Three lower bounds compared for a quadratic-plus-quartic potential in five dimensions

(a) A particle in five dimensions has H = −∇² + V with V = r⁴/10 + r²/4 (ħ²/2m = 1). E₀ is its lowest energy with angular momentum ℓ = 1. Bound E₀ by a solvable potential, by a factorization and by Temple's inequality.
(b) As in (a), with V = r⁴/10 + r²/2.

Bounds are rounded outwards (lower ones down, upper ones up), and energy variances are rounded up. Gaps, percentages and ratios of misses come from the rounded numbers as printed.

(a) Writing ψ = rYf(r), with Y a spherical harmonic, makes f a radial function in 7 dimensions, with ∇²f = f″ + 6f′/r and weight r⁶.

The harmonic potential V₀ = r² has levels eₙ = 4n + 7. Since
  V − V₀ + 45/32 = r⁴/10 − 3r²/4 + 45/32 = (1/10)(r² − 15/4)² ≥ 0
min–max gives E₀ ≥ 7 − 45/32 = 179/32.

For real W(r), integrating ‖f′ + Wf‖² by parts gives H = A†A + U, with A = d/dr + W and U = V + div W − W², where div W = W′ + 6W/r (it is enough to treat f that vanish near r = 0). As A†A ≥ 0, E₀ ≥ inf U, and a number lies under U if the difference can be written with no negative term. With W = br² + ar, U = (1/10 − b²)r⁴ − 2abr³ + (1/4 − a²)r² + 8br + 7a, and inf U is largest near a = 0.825 and b = 0.0973. For W = 7r²/80 + 17r/20,
  div W = 7r/10 + 119/20 and W² = 49r⁴/6400 + 119r³/800 + 289r²/400
  U = 591r⁴/6400 − 119r³/800 − 189r²/400 + 7r/10 + 119/20
  U − 287/50 = (r − 2)²(591r²/6400 + 353r/1600 + 131/4800) + (1/75)(r − 11/4)² ≥ 0
so E₀ ≥ 287/50 = 5.74.

Let E₁ be the next level in this sector. With the same comparison to V₀ = r², min–max gives E₁ ≥ 11 − 45/32 = 307/32 > 19/2. If E₁ ≥ ρ, then (H − E₀)(H − ρ) ≥ 0, so a state of mean energy η < ρ and variance σ² gives Temple's bounds η − σ²/(ρ − η) ≤ E₀ ≤ η.

For f = φ = e^(−11r²/20), (H − 77/10)f = (r⁴/10 − 24r²/25)φ. Averaging over the normalized φ², ⟨rⁿ⁺²⟩/⟨rⁿ⟩ = 5(n + 7)/11, so ⟨r²⟩ = 35/11, ⟨r⁴⟩ = 1575/121, ⟨r⁶⟩ = 7875/121 and ⟨r⁸⟩ = 511875/1331. Then
  (f, (H − 77/10)f) = ⟨r⁴/10 − 24r²/25⟩ = 315/242 − 168/55 = −2121/1210
  ‖(H − 77/10)f‖² = ⟨r⁸/100 − 24r⁶/125 + 576r⁴/625⟩ = 20475/5324 − 1512/121 + 36288/3025 = 445347/133100
so η = 77/10 − 2121/1210 = 3598/605 and σ² = 445347/133100 − (2121/1210)² < 0.274. Thus E₀ ≥ 3598/605 − 0.274/(19/2 − 3598/605) > 5.869.

So 5.869 ≤ E₀ ≤ 5.948, a gap of 1.3% of the height above the bottom of the well. Numerically (uncertified) E₀ ≈ 5.9122. On the same scale the lower bounds 5.593, 5.740 and 5.869 miss it by 5.4%, 2.9% and 0.73%, and the upper by 0.61%. Here Temple's inequality comes 0.1722/0.0432 ≈ 4.0 times closer than the factorization.

(b) The harmonic potential V₀ = 121r²/100 has levels eₙ = (11/10)(4n + 7). Since
  V − V₀ + 51/40 = r⁴/10 − 71r²/100 + 51/40 = (1/10)(r² − 71/20)² + 59/4000 ≥ 0
min–max gives E₀ ≥ 77/10 − 51/40 = 257/40.

With W = br² + ar, U = (1/10 − b²)r⁴ − 2abr³ + (1/2 − a²)r² + 8br + 7a, and inf U is largest near a = 0.943 and b = 0.0860. For W = 7r²/80 + 19r/20,
  div W = 7r/10 + 133/20 and W² = 49r⁴/6400 + 133r³/800 + 361r²/400
  U = 591r⁴/6400 − 133r³/800 − 161r²/400 + 7r/10 + 133/20
  U − 105/16 = (r − 2)²(591r²/6400 + 13r/64 + 1/64) + (1/40)(r − 1)² ≥ 0
so E₀ ≥ 105/16 > 6.562.

The harmonic potential V₀ = 25r²/16 has levels eₙ = (5/4)(4n + 7). Since
  V − V₀ + 23/8 = r⁴/10 − 17r²/16 + 23/8 = (1/10)(r² − 85/16)² + 27/512 ≥ 0
min–max gives E₁ ≥ 55/4 − 23/8 = 87/8.

For f = φ = e^(−3r²/5), (H − 42/5)f = (r⁴/10 − 47r²/50)φ. Averaging over the normalized φ², ⟨rⁿ⁺²⟩/⟨rⁿ⟩ = 5(n + 7)/12, so ⟨r²⟩ = 35/12, ⟨r⁴⟩ = 175/16, ⟨r⁶⟩ = 9625/192 and ⟨r⁸⟩ = 625625/2304. Then
  (f, (H − 42/5)f) = ⟨r⁴/10 − 47r²/50⟩ = 35/32 − 329/120 = −791/480
  ‖(H − 42/5)f‖² = ⟨r⁸/100 − 47r⁶/250 + 2209r⁴/2500⟩ = 25025/9216 − 3619/384 + 15463/1600 = 680897/230400
so η = 42/5 − 791/480 = 3241/480 and σ² = 680897/230400 − (791/480)² < 0.24. Thus E₀ ≥ 3241/480 − 0.24/(87/8 − 3241/480) > 6.693.

So 6.693 ≤ E₀ ≤ 6.753, a gap of 0.89% of the height above the bottom of the well. Numerically (uncertified) E₀ ≈ 6.7197. On the same scale the lower bounds 6.425, 6.562 and 6.693 miss it by 4.4%, 2.3% and 0.40%, and the upper by 0.50%. Here Temple's inequality comes 0.1577/0.0267 ≈ 5.9 times closer than the factorization.